Six protons and seven neutrons in the 0f7/2 shell with J = 0 and J = 1 pairing: bounds on the lowest T = 1/2 level

Six protons and seven neutrons occupy one j = 7/2 orbit, a finite basis of 16 states, as in the simplest model of ⁵³Fe on a ⁴⁰Ca core. In MeV,
H = −n₀ − 0.25 n₁,
where n_J counts the pairs of angular momentum J = 0, …, 7 (isospin 1 for even J, 0 for odd). Bound E, the lowest of the 16 levels with isospin T = 1/2 and any total spin I.

After allowing for any numerical error, bounds are rounded outwards (lower ones down, upper ones up). Gaps and percentages come from the printed numbers.

⟨H⟩ depends only on the mean n_J ≥ 0, so minimizing it under any conditions that every state obeys bounds E from below. There are 13·12/2 = 78 pairs, so E ≥ 78·(−1) = −78. Written as a sum over pairs, T² fixes Y = n₀ + n₂ + n₄ + n₆ at T(T + 1)/2 + 3·13·11/8 = 54. These sum rules give −60.000, at n₀ = 54 and n₁ = 24.

The square of the rank-k multipole operator (k = 1, …, 7) can't be negative. Recoupled into pairs, it is G_k = 13 + 2 Σ R_k(J) n_J ≥ 0, with R_k(J) = −8(−1)^J{7/2 7/2 J; 7/2 7/2 k} (a 6j symbol). The isovector one (k ≥ 1) is G′_k = 39 + 2 (Σ_(J even) − 3 Σ_(J odd)) R_k(J) n_J ≥ 0. The three holes form pairs too. In a channel of w = 2J + 1 (singlet) or 3(2J + 1) (triplet) states, reordering the operators counts h_J = n_J + w(1 − 2·13/16) ≥ 0 of them, so n₀ ≥ 15/8, n₁ ≥ 15/8, n₂ ≥ 75/8, n₃ ≥ 35/8, n₄ ≥ 135/8, n₅ ≥ 55/8, n₆ ≥ 195/8 and n₇ ≥ 75/8. The SO(5) quasi-spin Casimir gives n₀ = [(13 − v)(9 − v)/4 + t(t + 1) − 3/4]/8 at seniority v and reduced isospin t. State counting allows (v, t) = (1, 1/2) and (3, 1/2), with n₀ = 3 and 15/8, so n₀ ≤ 3.

Of these 23 inequalities the minimum violates 13. Each step imposes the violated one that raises the bound most. Only the closest runners-up are named, and bounds come from the unrounded minima.
1. Imposing n₀ ≤ 3 gives E ≥ −9.000, at n₀ = 3, n₁ = 24 and n₂ = 51. In its place, G′₇ (which was −181) would give −19.409, G₃ (which was −125) would give −27.674 and G₅ (which was −97) would give −28.540.
2. G′₇ = 39 − (12870 n₀ + 30030 n₁ + 6006 n₂ + 8190 n₃ + 910 n₄ + 630 n₅ + 30 n₆ + 6 n₇)/6435 is −126.6 there. Imposing G′₇ ≥ 0 gives E ≥ −4.755, at n₀ = 3, n₁ ≈ 7.02, n₆ = 51 and n₇ ≈ 16.98. In its place, n₇ ≥ 75/8 would give −6.657, n₅ ≥ 55/8 would give −7.282 and n₃ ≥ 35/8 would give −7.907.
3. Imposing n₂ ≥ 75/8 gives E ≥ −4.288, at n₀ = 3, n₁ ≈ 5.15, n₂ = 75/8, n₆ = 333/8 and n₇ ≈ 18.85. In its place, n₃ ≥ 35/8 would give −4.457.
4. Imposing n₃ ≥ 35/8 gives E ≥ −3.990, at n₀ = 3, n₁ ≈ 3.96, n₂ = 75/8, n₃ = 35/8, n₆ = 333/8 and n₇ ≈ 15.67. In its place, G₃ (which was −35) would give −4.156.
5. Imposing n₄ ≥ 135/8 gives E ≥ −3.866, at n₀ = 3, n₁ ≈ 3.46, n₂ = 75/8, n₃ = 35/8, n₄ = 135/8, n₆ = 99/4 and n₇ ≈ 16.16. In its place, G₃ (which was −32) would give −3.872.
6. Imposing n₅ ≥ 55/8 gives E ≥ −3.831, at n₀ = 3, n₁ ≈ 3.32, n₂ = 75/8, n₃ = 35/8, n₄ = 135/8, n₅ = 55/8, n₆ = 99/4 and n₇ ≈ 9.43. In its place, G′₂ (which was −37) would give −3.834.
7. G₁ = 13 − (126 n₀ + 118 n₁ + 102 n₂ + 78 n₃ + 46 n₄ + 6 n₅ − 42 n₆ − 98 n₇)/63 is −1.62 there. Imposing G₁ ≥ 0 gives E ≥ −3.712, at n₀ = 3, n₁ = 205/72, n₂ = 75/8, n₃ = 35/8, n₄ = 135/8, n₅ = 55/8, n₆ = 99/4 and n₇ = 713/72. In its place, G₃ (which was −1.4) would give −3.825.
8. G₃ = 13 − (462 n₀ + 286 n₁ + 22 n₂ − 186 n₃ − 202 n₄ + 6 n₅ + 238 n₆ − 98 n₇)/231 is −61/99 there. Imposing G₃ ≥ 0 gives E ≥ −3.688, at n₀ = 3, n₁ = 11/4, n₂ = 75/8, n₃ = 35/8, n₄ = 753/44, n₅ = 55/8, n₆ ≈ 24.51 and n₇ = 10.
Now all 23 hold, and G′₇ and n₄ ≥ 135/8 are no longer tight. The linear program's multipliers give a certificate, in which no term after the first is negative in this sector. Using Σ n_J = 78,
H = −59/16 + (599/732) (3 − n₀) + (21/244) h₂ + (33/244) h₃ + (13/122) h₅ + (105/1952) G₁ + (77/1952) G₃ + (77/732) (Y − 54) ≥ −59/16.
Leaving out one group at a time, the linear program falls to −3.954 without seniority, to −3.938 without the hole pairs and to −3.831 without the odd-rank G_k, and can spare the G′_k or the even-rank G_k.

Trial states in this sector bound E from above. The one of seniority 1, with n_J ≈ 3.00, 2.00, 9.44, 4.67, 17.00, 7.33, 24.56, 10.00, gives E ≤ −3.499. The best T = 1/2 vector in 22 determinants (10 ms), with n_J ≈ 3.00, 2.03, 9.47, 4.62, 17.02, 7.30, 24.51, 10.05, gives E ≤ −3.503. The best vector's excess of 0.185 MeV over −3.688 comes from the certificate's terms (multiplier times value in the unrounded state), led by (105/1952)·1.00 for G₁ (29%), (13/122)·0.425 for h₅ (24%), (77/1952)·1.00 for G₃ (21%), (33/244)·0.242 for h₃ (18%) and (21/244)·0.0981 for h₂ (5%).

For O of the form a†a†a† (T1) or a†a†a (T2), the three-body terms of O†O + OO† ≥ 0 cancel, which leaves 37 matrix conditions on the n_J, of size ≤ 8. Step 8 violates nine, above all T2 at rank 3/2 and isospin 1/2. That one implies −95 n₀ − 95 n₁ + 102 n₂ + 41 n₃ − 14 n₄ + 104 n₅ − 37 n₆ − 17 n₇ ≥ 0, where step 8 has −12, and this cut alone gives −3.681. With all 37, a minimum (uncertified) has n_J ≈ 3.00, 2.58, 9.55, 4.38, 17.08, 7.02, 24.38, 10.02.
conditions | E ≥ | gap | time
sum rules | −60.000 | 5260% | <1 ms
linear program | −3.688 | 17% | 2 ms
+ T1 | −3.688 | 17% | 20 ms
+ T2 | −3.645 | 13% | 50 ms
Gaps to the upper bound are shares of the 1.074 MeV of binding below −2.429, the mean energy of all T = 1/2 states. So −3.645 ≤ E ≤ −3.503 MeV, with the lower bound from the T2 row, whose own certificate isn't printed.

With six protons, other numbers of neutrons and the least isospin that each allows, the two lower bounds and the upper one are:
neutrons | levels | linear program | + T1, T2 | E ≤
5 | 82 | −3.81 | −3.69 | −3.49
6 | 30 | −4.28 | −4.20 | −4.19
7 | 16 | −3.69 | −3.65 | −3.50
8 | 4 | −3.82 | −3.82 | −3.81
The second difference E(6) + E(8) − 2E(7) is therefore between −1.02 and −0.70 MeV. So E(7) lies above the mean of its neighbours.